The low levels of Li₆H₉²⁶⁺ as a centred octahedron with a larger concentric cube

Nucleus 1 (charge 1) is at the origin; nuclei 2–7 (charge 3) are 0.64 from the origin along ±x, ±y and ±z; nuclei 8–15 (charge 1) are 0.96 from the origin along (±1,±1,±1). They are held fixed. An electron in ℝ³, at distances r₁, …, r₁₅ from them, has H = −½Δ − 1/r₁ − 3/r₂ − … − 3/r₇ − 1/r₈ − … − 1/r₁₅ in atomic units. Which levels lie below −21.125, and in what order?

Bounds are rounded outwards (lower ones down, upper ones up). Gaps come from the printed bounds.

The point group Oh makes the sites within {2–7} and {8–15} equivalent. Its 10 symmetry sectors are named here by a function that belongs to each, about the centroid, (s) being the invariant one; (x²−y²) is 2-fold, and (x,y,z) and (xy) are 3-fold. The second level of (s) is called 2(s). One s orbital on each of the 15 sites spans 3×(s), 2×(x,y,z), (xy), (x²−y²) and (xyz).

The table gives the distances Rᵢⱼ and, from their unrounded values, the potential of the other charges Zⱼ and ⟨H⟩ (rounded up) in each nucleus's own 1s orbital.
site | to 1 | to 2–7 | to 8–15 | Σ Zⱼ/Rᵢⱼ | 1s energy
1 | – | 0.64 (×6) | 0.96 (×8) | 36.5 | −21.7
2 | 0.64 | 0.905 (×4), 1.28 | 0.789 (×4), 1.43 (×4) | 25.0 | −29.0
8 | 0.96 | 0.789 (×3), 1.43 (×3) | 1.11 (×3), 1.57 (×3), 1.92 | 23.9 | −18.1

By Birman–Schwinger, the levels below −(6.5)²/2 are as many as the eigenvalues above 6.5 of Σ ZᵢPᵢₙ/n, where Zᵢ is site i's charge and Pᵢₙ projects on its shell n of Sturmians (hydrogen orbitals with exponent 6.5) in the inner product of −½Δ + 21.125. Past shell N, replacing 1/n by 0 can only lower that count, and by 1/(N+1) only raise it. The larger count is finite once 27/(N+1) < 6.5, from N = 4 on. Interval arithmetic gives these numbers of levels in each sector, and of states in all:
N | (s) | (x,y,z) | (xy) | (x²−y²) | others | states | time
2 | ≥0 | ≥0 | ≥0 | ≥0 | ≥0 | ≥0 | 9 ms
3 | ≥1 | ≥0 | ≥0 | ≥0 | ≥0 | ≥1 | 10 ms
4 | 1–3 | 1–3 | 0–1 | 0–2 | 0–2 | 4–23 | 40 ms
6 | 2 | 1 | 0–1 | 1 | 0 | 7–10 | 70 ms
8 | 2 | 1 | 1 | 1 | 0 | 10 | 0.1 s
So exactly 10 states, not counting spin, lie below −21.125.

Moving the exponent from 6.5 until a count changes encloses each level E.
level | N=4 (70 ms) | N=8 (0.2 s) | N=14 (2.2 s) | functions | last gap/(−E)
1(s) | [−36.0, −28.8] | [−34.47, −34.29] | [−34.413, −34.384] | 455 | 0.08%
2(s) | [−27.5, −15.1] | [−23.65, −23.38] | [−23.581, −23.554] | 455 | 0.1%
1(x,y,z) | [−32.8, −21.5] | [−29.53, −29.13] | [−29.413, −29.351] | 1080 | 0.2%
1(xy) | [−25.1, −13.4] | [−22.56, −22.38] | [−22.5333, −22.5248] | 1004 | 0.04%
1(x²−y²) | [−31.6, −15.1] | [−26.07, −25.18] | [−25.82, −25.68] | 697 | 0.5%
Of 9 pairs of levels in different sectors, these columns order 1, 9 and 9. N = 14 proves 1(s) < 1(x,y,z) < 1(x²−y²) < 2(s) < 1(xy).

The first excitation, to 1(x,y,z), costs between 4.97 and 5.07.

With all lengths times 0.5, N = 14 gives 1(s) in [−61.802, −61.783], 1(x,y,z) in [−47.072, −47.042], 1(x²−y²) in [−34.632, −34.576], 2(s) in [−34.4535, −34.4487] and 1(xy) in [−32.2828, −32.2764]. So these levels have the same order at both sizes.